Ground-state bootstrap of a soft mode with three components

On the whole of ℝ³, with ħ = 1, H = ½(p_x² + p_y² + p_z²) + V and
  V = 0.5(x² + y² + z²) + 0.5(x² + y² + z²)² + (x²y² + x²z² + y²z²).
Bound the ground energy E₀ on both sides.

Bounds, including derived ones, are rounded outwards (lower ones down, upper ones up). Widths, growth factors and percentages come from the printed numbers, and keep two significant digits.

Expanded, V = 0.5x⁴ + 2x²y² + 2x²z² + 0.5y⁴ + 2y²z² + 0.5z⁴ + 0.5x² + 0.5y² + 0.5z². The ground state is invariant under z → −z, y → −y, x → −x, (y, z) → (z, y) and (x, y) → (y, x). The partial derivatives of V are
  V_x = 2x³ + 4xy² + 4xz² + x
  V_y = 4x²y + 2y³ + 4yz² + y
  V_z = 4x²z + 4y²z + 2z³ + z
Stationarity, ⟨[H, O]⟩ = 0, gives
  O = xp_x: ⟨p_x²⟩ = 2⟨x⁴⟩ + 4⟨x²y²⟩ + 4⟨x²z²⟩ + ⟨x²⟩
So E₀ = ⟨ε⟩, with ε = 1.5x⁴ + 6x²y² + 6x²z² + 1.5y⁴ + 6y²z² + 1.5z⁴ + x² + y² + z².

Every state has ⟨O†O⟩ ≥ 0, and the ground state also has ⟨O†[H, O]⟩ ≥ 0, as O cannot lower its energy. For O = ∂_x + W, with a polynomial W, these are ⟨P⟩ ≥ 0 and ⟨N⟩ ≥ 0, where
  P = xV_x + W² − W_x, N = ½V_xx − 2WV_x + 0.5|∇W|², and likewise in the other variables.

From below:
  O = ∂_x + 1.7x: P₁ = 2x⁴ + 4x²y² + 4x²z² + 3.89x² − 1.7
  O = ∂_y + 1.7y: P₂ = 4x²y² + 2y⁴ + 4y²z² + 3.89y² − 1.7
  O = ∂_z + 1.7z: P₃ = 4x²z² + 4y²z² + 2z⁴ + 3.89z² − 1.7
  ε − 0.5P₁ − 0.5P₂ − 0.5P₃ = 0.5x⁴ + 2x²y² + 2x²z² + 0.5y⁴ + 2y²z² + 0.5z⁴ − 0.945x² − 0.945y² − 0.945z² + 2.55
This equals 2.09 + 1.01x²y² + 1.01x²z² + 1.01y²z² + vᵀGv, where the positive pivots of G's Gaussian elimination show that it is a sum of squares:
  v = (z², y², x², 1), G = [0.5, 0.495, 0.495, −0.4725; 0.495, 0.5, 0.495, −0.4725; 0.495, 0.495, 0.5, −0.4725; −0.4725, −0.4725, −0.4725, 0.46], pivots ≈ 0.50, 0.010, 0.0075, 0.010
Hence E₀ ≥ 2.09.

From above:
  O = ∂_x + 2.5x: N₄ = −10x⁴ − 20x²y² − 20x²z² − 2x² + 2y² + 2z² + 3.625
  O = ∂_y + 2.5y: N₅ = −20x²y² − 10y⁴ − 20y²z² + 2x² − 2y² + 2z² + 3.625
  O = ∂_z + 2.5z: N₆ = −20x²z² − 20y²z² − 10z⁴ + 2x² + 2y² − 2z² + 3.625
  −ε − 0.2N₄ − 0.2N₅ − 0.2N₆ = 0.5x⁴ + 2x²y² + 2x²z² + 0.5y⁴ + 2y²z² + 0.5z⁴ − 1.4x² − 1.4y² − 1.4z² − 2.175
This equals −3.18 + 1.01x²y² + 1.01x²z² + 1.01y²z² + vᵀGv:
  v = (z², y², x², 1), G = [0.5, 0.495, 0.495, −0.7; 0.495, 0.5, 0.495, −0.7; 0.495, 0.495, 0.5, −0.7; −0.7, −0.7, −0.7, 1.005], pivots ≈ 0.50, 0.010, 0.0075, 0.018
Hence E₀ ≤ 3.18.

Give weight 1 to x, y and z and weight 2 to each momentum. Both conditions, for all O up to a total weight, and stationarity, for products of two such O, form a semidefinite program in the moments. Its least and greatest ⟨H⟩ bound E₀, and its duals are checked exactly. The width between the bounds is relative to the zero-point energy, E₀ − min V ≈ 2.51.

constraints | free moments | lower | upper | width | seconds
⟨V⟩ with position moments only | 3 | 0 | none | — | 0.03
weight 2, without ⟨O†[H, O]⟩ ≥ 0 | 3 | 2.10 | none | — | 0.05
weight 2 (13 operators) | 3 | 2.10 | 3.13 | 0.41 | 0.07
weight 3 (32 operators) | 7 | 2.5049 | 2.540 | 0.014 | 0.2
weight 4 (71 operators) | 13 | 2.507126 | 2.50748 | 1.4×10⁻⁴ | 0.4
weight 5 (140 operators) | 22 | 2.50713708 | 2.50713735 | 1.1×10⁻⁷ | 0.8

Trial states give E₀ ≤ 2.522 (Hartree product) and E₀ ≤ 2.50713712 (24 oscillator states a variable). The bootstrap's upper bound passes the first at weight 4.

With constraints left out at weight 4, each bound's distance from the opposite end of the best interval, [2.50713708, 2.50713712], grows by the factor in brackets:

restriction | lower | upper
momenta appear in no product | 2.4995 (×690) | 3.03 (×1500)
no product of two momenta | 2.507041 (×8.6) | 2.50748 (×1.0)
no O above weight 2 mixes three variables | 2.507121 (×1.4) | 2.50801 (×2.5)
⟨O†O⟩ only without momenta | 2.08 (×38000) | 2.566 (×170)
⟨O†O⟩ only to weight 3 | 2.5050 (×190) | 2.5144 (×21)

The same constraints bound other means. The further columns are uncertified.

mean of | certified at weight 4 | a loose optimum at weight 2, without ⟨O†[H, O]⟩ ≥ 0 | Hartree product state
x² | [0.24446, 0.24467] | 0.2991 | 0.24
x²y² | [0.05523, 0.05537] | 0 within 10⁻⁴ | 0.058
x⁴ | [0.17277, 0.17314] | 0.2684 | 0.17
p_x² | [1.03272, 1.03294] | 0.84 | 1.04

The loose optimum has ⟨x⁴⟩/⟨x²⟩² = 3.00, while the true ratio is in [2.886, 2.898]. A Gaussian with variances 0.24, 0.24 and 0.24 gives E₀ ≤ 2.5273, above the best upper bound by 0.80% of the zero-point energy. The harmonic approximation min V + ½Σω, with min V ≈ 0 and ω ≈ 1, 1, 1, gives 1.5, which is provably too low.